Diffusion coefficient of an exclusion process whose hops depend on four neighbours

Each site of an infinite chain is empty (0) or holds a particle (1). Strings of adjacent sites change at these rates:
001000 ⇌ 000100: 1 both ways
001001 ⇌ 000101: 1 both ways
001010 ⇌ 000110: 1 both ways
001011 ⇌ 000111: 5 both ways
011000 ⇌ 010100: 1 both ways
011001 ⇌ 010101: 3 both ways
011010 ⇌ 010110: 3 both ways
011011 ⇌ 010111: 3 both ways
101000 ⇌ 100100: 1 both ways
101001 ⇌ 100101: 3 both ways
101010 ⇌ 100110: 3 both ways
101011 ⇌ 100111: 3 both ways
111000 ⇌ 110100: 5 both ways
111001 ⇌ 110101: 3 both ways
111010 ⇌ 110110: 3 both ways
In equilibrium the sites are independent, and 0, 1 have probabilities 1/2, 1/2. Particles are conserved, so there is no gap: if nothing else is conserved, hydrodynamics predicts that a wave of small wave number k relaxes at the rate Dk². Bound the Green–Kubo coefficient D.

Bounds are rounded outwards (lower ones down, upper ones up). Percentages come from the printed bounds, and the one after “at least” is rounded down.

The density is 1/2, and the particle number's variance per site is χ = 1/4. By the Varadhan–Spohn formula, Dχ is the infimum of ΣPc(d + δG)². The sum is over the forward moves, of probability P, rate c and particle displacement d, and δG is the change in any weighted count G of local patterns. G = 0 gives Dχ ≤ (1/64) + (1/64) + (1/64) + (1/64)(5) + (1/64) + (1/64)(3) + (1/64)(3) + (1/64)(3) + (1/64) + (1/64)(3) + (1/64)(3) + (1/64)(3) + (1/64)(5) + (1/64)(3) + (1/64)(3) = 39/64, so D ≤ 39/16.

Upper bounds. Let N count a pattern, with * for any site. Scaling one count optimally removes b²/A, where b = ΣPc·d·δG and A = ΣPc·δG². For G = N(1*111) − N(111*1), the flux Pc splits by (d, δG) as (1, −1): 87/512, (1, 0): 367/1024, (1, 1): 5/64, (1, 2): 3/1024. The distinct gains from a pattern of up to 5 sites that contains no 0, alone or less its mirror image:
G | b | A | D ≤
N(1*11) | −1/32 | 33/128 | 2.423
N(1**11) | −9/256 | 27/64 | 2.426
N(1*111) | −11/256 | 23/128 | 2.397
N(1*11) − N(11*1) | −1/16 | 15/32 | 2.405
N(1**11) − N(11**1) | −9/128 | 163/512 | 2.376
N(1*111) − N(111*1) | −11/128 | 133/512 | 2.324
Together, N(1*111) − N(111*1) and N(1**11) − N(11**1) have A = [[133,73], [73,163]]/512 and b = (−11/128, −9/128). The weights −A⁻¹b = (0.278, 0.0964) remove b·A⁻¹b, and give D ≤ 2.315.

Lower bounds. Take other reversible rates a, of either sign, on the same moves, such that forward minus backward rates in a window equal h(window less its last site) − h(window less its first). Then ΣPa·δG = 0 for every G, and Cauchy–Schwarz gives Dχ ≥ (ΣPad)²/Σ(Pa²/c).
With each rule padded to 6 sites, take a = 1 for 001000→000100, 5 for 001001→000101, 7 for 001010→000110, 4 for 001011→000111, 7 for 011000→010100, 11 for 011001→010101, 6 for 011010→010110, 3 for 011011→010111, 5 for 101000→100100, 9 for 101001→100101, 11 for 101010→100110, 8 for 101011→100111, 4 for 111000→110100, 8 for 111001→110101, 3 for 111010→110110. Then h = [**1**] + 4[**1*1] + 6[**11*] − 7[**111] − 4[*1**1] − 2[*1*1*] + 7[*1*11] + 6[*11**] − 7[*111*] − 4[1**1*] + 4[1*1**] + 7[11*1*] − 7[111**], where brackets test a pattern. So Dχ ≥ (23/16)²/(607/120), and D ≥ 1.634.

Optimizing over all patterns, or all such rates, within a window:
sites | independent choices of a | D ≥ | D ≤ | seconds
2 | – | – | 2.438 | <0.01
3 | – | – | 2.438 | <0.01
4 | – | – | 2.405 | <0.01
5 | – | – | 2.314 | 0.01
6 | 3 | 1.635 | 2.166 | 0.03
7 | – | – | 2.153 | 0.2
8 | 8 | 1.804 | 2.146 | 0.7
10 | 27 | 1.937 | – | 1

So 1.937 ≤ D ≤ 2.146, a width of 9.7% of the upper bound. The uncorrelated estimate G = 0 is too high by at least 13%. With the same rates at other densities (a on 8 sites, G on 7):
density | bound from G = 0 | D ≥ | D ≤
1/10 | 1.137 | 1.045 | 1.114
1/4 | 1.653 | 1.275 | 1.539
3/4 | 2.090 | 1.736 | 1.887
9/10 | 1.057 | 0.9787 | 1.009